Making a bootstrap see the offset charge of a loop of three Josephson junctions

Superconducting islands 1 and 2 and the ground, 0, are joined by the junctions 1–0, 1–2 (flux phase π) and 2–0. A junction of the default area, 1, has capacitance C and Josephson energy 0.5, in units of e²/2C. H = 4(n − g)ᵀc⁻¹(n − g) + V, where c is the capacitance matrix in units of C, nⱼ = −i ∂/∂φⱼ counts Cooper pairs, with no cut-off, the offset charges are g = (0.3, 0.25), and
  V = −0.5 cos φ₁ − 0.5 cos φ₂ + 0.5 cos(φ₁ − φ₂).
Bound the ground energy E₀.

Bounds, including those on the charging energy, ε and the shift, are rounded outwards (lower ones down, upper ones up). Gaps and percentages come from the printed numbers.

Here c = [2, −1; −1, 2], so the charging energy at g = 0 is (8n₁² + 8n₁n₂ + 8n₂²)/3. With the offsets it is (400n₁² + 400n₁n₂ + 400n₂² − 340n₁ − 320n₂ + 91)/150. With uⱼ = exp(iφⱼ), n − g has the same commutators as n, so squares alone can't prove more than the ground energy at g = 0. But charges are integers, which makes each of these products P nonnegative:
  n₁(n₁ − 1), n₂(n₂ − 1), (n₁ + n₂)(n₁ + n₂ − 1), (n₁ − n₂)(n₁ − n₂ − 1)

Subtracting
  0.7n₁(n₁ − 1) + 0.6n₂(n₂ − 1) + 1.3(n₁ + n₂)(n₁ + n₂ − 1)
leaves the charging energy (100n₁² + 10n₁n₂ + 115n₂² − 40n₁ − 35n₂ + 91)/150, which is at least 0.5641 for all real n. Its offset can only raise the energy, so E₀ ≥ 0.5641 + min ε, where ε is the local energy of any exp F under (20n₁² + 2n₁n₂ + 23n₂²)/30 + V. Take
  F = 0.39 cos φ₁ + 0.36 cos φ₂ − 0.26 cos(φ₁ − φ₂)
  ∂₁F = −0.39 sin φ₁ + 0.26 sin(φ₁ − φ₂)
  ∂₂F = −0.36 sin φ₂ − 0.26 sin(φ₁ − φ₂)
  ε = (−21986 − 25704 cos φ₁ − 23967 cos φ₂ + 7605 cos 2φ₁ + 702 cos(φ₁ + φ₂) + 20998 cos(φ₁ − φ₂) + 7452 cos 2φ₂ − 9633 cos(2φ₁ − φ₂) − 10296 cos(φ₁ − 2φ₂) + 6929 cos(2φ₁ − 2φ₂))/150000
A sum of squares proves ε ≥ −0.35, so E₀ ≥ 0.2141. On the charge states (−1, 1), (0, 0), (0, 1), (1, −1), (1, 0),
  H = [511/150, 0.25, −0.25, 0, 0; 0.25, 91/150, −0.25, 0.25, −0.25; −0.25, −0.25, 1.14, 0, 0.25; 0, 0.25, 0, 3.14, −0.25; 0, −0.25, 0.25, −0.25, 151/150],
and the vector (−0.07, 1, 0.22, −0.06, 0.32) gives E₀ ≤ 0.441.

Level L imposes ⟨O†O⟩ ≥ 0 on products of up to L of V's exponentials, or up to L − 1 and one charge, and ⟨O†PO⟩ ≥ 0 on products of up to L − 1. The duals are checked exactly. The gap is the distance to the best upper bound, relative to the shift E₀(g) − E₀(0) ≈ 0.530.

L | free moments | lower bound without P | with P | gap | seconds
1 | 20 | −0.19 | 0.22 | 0.37 | 0.03
2 | 98 | −0.1162 | 0.4129 | 0.0039 | 0.4
3 | 248 | −0.115507 | 0.414948 | 7.7×10⁻⁵ | 9

A trial state with all |nⱼ| ≤ 15 gives E₀ ≤ 0.414989. At g = 0, the last bound without P and a similar trial state put E₀(0) in [−0.115507, −0.115496], so the shift lies in [0.530444, 0.530496]. At level 2 the heaviest term with P is about 1.1 O†PO, with P = (n₁ + n₂)(n₁ + n₂ − 1) and O ≈ 1 − 0.1u₂ − 0.1u₁u₂⁻¹, rounded to tenths and without any smaller terms.

kept at level 2 (selected cases) | lower bound | part of the full gain
no P | −0.1162 | 0%
only ⟨P⟩ ≥ 0 | 0.3128 | 81.1%
only single islands' P | 0.2780 | 74.5%
only P = n₁(n₁ − 1) | 0.0500 | 31.4%
only P = n₂(n₂ − 1) | −0.0004 | 21.9%
only P = (n₁ + n₂)(n₁ + n₂ − 1) | 0.2350 | 66.4%
everything | 0.4129 | 100%

The last optimum without P has ⟨n⟩ = g, and its least ⟨P⟩ is ⟨(n₁ + n₂)(n₁ + n₂ − 1)⟩ = −0.22, which no integer charge allows.

As the first offset varies, with the products P shifted to follow it:

g₁ | E₀, from level 2 and a trial state
0 | [0.0377, 0.0390]
0.2 | [0.2509, 0.2527]
0.4 | [0.4860, 0.4881]
0.6 | [0.1812, 0.1829]
0.8 | [0.0133, 0.0146]